The saturation field of the spin-1 XXZ J₁–J₂ chain

Each site n ∈ ℤ has a spin Sₙ of length 1 (ħ = 1), and

H = H₀ − h Sᶻ_total, with H₀ = Σₙ [−(SˣₙSˣₙ₊₁ + SʸₙSʸₙ₊₁) − 2 SᶻₙSᶻₙ₊₁ + 0.75 (SˣₙSˣₙ₊₂ + SʸₙSʸₙ₊₂) + 1.5 SᶻₙSᶻₙ₊₂].

Bracket h_sat, the least h at which the polarized state is a ground state.

Bounds and percentage ranges are rounded outwards (lower ends down, upper ends up), sometimes with a tiny safety margin. Excesses come from the printed numbers.

The polarized state has ⟨H₀⟩ = −2 × 1 + 1.5 × 1 = −0.5 per site. A magnon (one spin lowered by a step) of momentum k costs h + T(k), with T(k) = 1 − 2 cos k + 1.5 cos 2k.

With u = cos k, h + T = h + 3u² − 2u − 0.5. This is h + 0.5 at k = 0 and h + 4.5 at k = π. Over all k, the largest root in h occurs at cos k = 1/3. Below it a magnon lowers the energy, so h_sat ≥ h₁ = 5/6, where h + T = 3(u − 1/3)².

For each spin let ν = s − Sᶻ and β = S⁺/√(2s). Then, summing the quadratic form over sites, H = const + β†(h + T)β + V, with

V = Σₙ [−2 νₙνₙ₊₁ + 1.5 νₙνₙ₊₂ + (h + 1) νₙ(νₙ − 1)/2].

At h = 5/6, with |A|² = A†A, β†(h + T)β = Σₙ [(1/24) |3S⁺ₙ − 2S⁺ₙ₊₁ + 3S⁺ₙ₊₂|²]. Magnons attract through νₙνₙ₊₁, so h₁ might not suffice.

N magnons that change H₀ by E prove h_sat ≥ −E/N. A site named twice is lowered twice. On Bloch sums of the magnon pairs S₁S₂, S₁S₄, S₁S₆ and S₁S₈ with momentum π, H₀ changes by [[−1.5, 1.5, 0, 0], [1.5, 2, 1.5, 0], [0, 1.5, 2, 1.5], [0, 0, 1.5, 2]], with lowest level at most −2.1401, so h_sat ≥ 1.0700, above h₁. Each row below limits the span from the first magnon to the last, in sites, which cramps the larger N.

N | greatest span | states | momentum | mean span | h_sat ≥ | above h₁?
2 | 48 | 49 | π | 1.4 | 1.0714 | yes
3 | 24 | 324 | 0.76π | 2.3 | 1.0882 | yes
4 | 12 | 430 | 0 | 1.6 | 1.3599 | yes
5 | 8 | 378 | 0 | 3.2 | 1.2479 | yes
6 | 6 | 216 | 0.61π | 4.7 | 1.0728 | yes

The four magnons favour S₁S₁S₂S₂ (58%), S₁S₂S₂S₃ (30%) and S₁S₂S₃S₄ (3.5%), with the rest spread over other configurations.

From above, H is the sum of the translates of

K = −(1/2) (Sˣ₁Sˣ₂ + Sʸ₁Sʸ₂ + Sˣ₂Sˣ₃ + Sʸ₂Sʸ₃) − Sᶻ₁Sᶻ₂ − Sᶻ₂Sᶻ₃ + (3/4) (Sˣ₁Sˣ₃ + Sʸ₁Sʸ₃) + (3/2) Sᶻ₁Sᶻ₃ − h[(1/3) (Sᶻ₁ + Sᶻ₂ + Sᶻ₃)],

whose polarized state lies below all its states with 1, 2, 3 and 4 magnons beyond h ≈ 3.75000, 2.332, 1.558 and 1.166 respectively (no larger number needs more than the highest of these), so h_sat ≤ 3.75001. Longer runs of sites, and added terms that cancel between translates, give these upper bounds:

cluster | equal shares | best terms added | excess over 1.3599 | time
S₁S₂S₃ | 3.75001 | 1.615 | 19% | 0.04 s
S₁…S₄ | 1.907 | 1.565 | 15% | 0.07 s
S₁…S₅ | 1.800 | 1.421 | 4.5% | 0.2 s

So 1.3599 ≤ h_sat ≤ 1.421, which exceeds h₁ by 63.1 to 70.6%. The lower bound comes from the row with N = 4 and greatest span 12, and the upper from the row S₁…S₅, by separate certificates that are not printed.

With coupling g on SᶻₙSᶻₙ₊₂, and 2, 3 and 4 magnons kept within spans of only 32, 16 and 10 sites, which can understate or hide their binding:

g | h₁ | reached at | from 2 to 4 magnons | best upper bound on S₁…S₅
2.25 | 7/3 | cos k = 1/3 | 2.7915 (N = 4) | 2.8341
3 | 23/6 | cos k = 1/3 | 4.2431 (N = 4) | 4.2759
4.5 | 41/6 | cos k = 1/3 | 7.1813 (N = 4) | 7.2501